How densely can bosons fill a Landau level with some angular momenta forbidden?

Bosons with three flavours occupy one Landau level of the infinite plane, with magnetic length 1, and m is a pair's relative angular momentum. We bound the greatest filling ν, in particles per flux quantum, at which (a) no pair has m = 0, 1 or 2; (b) no pair has m = 0, 1, 2 or 3.

Ceilings on ν are rounded up, and ratios come from the printed numbers.

The guiding centres Rⱼ have a structure factor s = ⟨|Σⱼ exp(ik·Rⱼ)|²⟩/N ≥ 0, averaged over angles and without the mean density's peak. Write x = k² and [f] = ∫s f exp(−x/2) dx. A particle has on average aₘ = 2ν − 2(−1)ᵐ + [Lₘ] ≥ 0 partners of relative angular momentum m, with Laguerre's Lₘ(x). Swapping a pair's flavours gives (−1)ᵐ, so the SU(3) generators' structure factor, also nonnegative, has moments [Lₘ]′ = 16/3 + (2/3)aₘ for even m and −16/3 − (4/3)aₘ for odd m. A nonnegative function has a nonnegative moment, and adding amplitudes until only ν is left caps ν. Interval arithmetic proves each inequality for all x ≥ 0.

(a) a₀ = a₁ = a₂ = 0. Halperin's state, with powers 4 (like) and 3 (unlike), reaches ν = 3/10.
W = 0.63L₀ + 0.25L₁ + 0.13L₂ = 1.01 − 0.51x + 0.13x²/2 ≥ 0

x | 0.5 | 1 | 2 | 4 | 7 | 10 | 15
W | 0.771 | 0.565 | 0.250 | 0.010 | 0.625 | 2.410 | 7.985

So 0 ≤ [W] = 1.02 − 2.02ν, and ν ≤ 0.5050.

(b) a₀ = a₁ = a₂ = a₃ = 0. Laughlin's Π(zᵢ − zⱼ)⁴, in one flavour, reaches ν = 1/4.
W = 0.554L₀ + 0.256L₁ + 0.152L₂ + 0.043L₃ − 0.006L₅ = 0.999 − 0.659x + 0.221x²/2 + 0.017x³/6 − 0.03x⁴/24 + 0.006x⁵/120 ≥ 0

x | 0.5 | 1 | 2 | 2.8 | 3.2 | 7 | 10 | 14.2
W | 0.697 | 0.452 | 0.127 | 0.014 | 0.0003 | 0.611 | 0.792 | 0.079

So 0 ≤ [W] + 0.006a₅ = 0.826 − 1.998ν, and ν ≤ 0.4135.

Optimized ceilings on ν follow, first from the pair constraints up to a given m, and last with one group of them left out.

Constraints | (a) | (b) | Time
m ≤ 2 | 0.5001 | – | 0.02 s
m ≤ 3 | 0.5001 | 0.5001 | 0.03 s
m ≤ 5 | 0.5001 | 0.4125 | 0.05 s
m ≤ 7 | 0.4971 | 0.4016 | 0.06 s
m ≤ 11 | 0.4880 | 0.3987 | 0.1 s
m ≤ 15 | 0.4877 | 0.3986 | 0.2 s
m ≤ 19 | 0.4872 | 0.3985 | 0.2 s
m ≤ 19 without aₘ ≥ 0 | 0.5000 | 0.4286 | –
m ≤ 19 without the flavour channel | 0.4875 | 0.3985 | –

So the greatest filling lies (a) between 3/10 and 0.4872, a ratio of 1.62; (b) between 1/4 and 0.3985, a ratio of 1.59. With pair constraints alone, the relaxations' optima begin with these uncertified amplitudes, where 0 means under 0.0005:

m | 0 | 1 | 2 | 3 | 4 | 5 | 6 | 7 | 8 | 9
(a) aₘ | 0 | 0 | 0 | 4.65 | 1.19 | 0 | 0 | 0 | 0 | 0
(b) aₘ | 0 | 0 | 0 | 0 | 5.89 | 0 | 0 | 0 | 0 | 0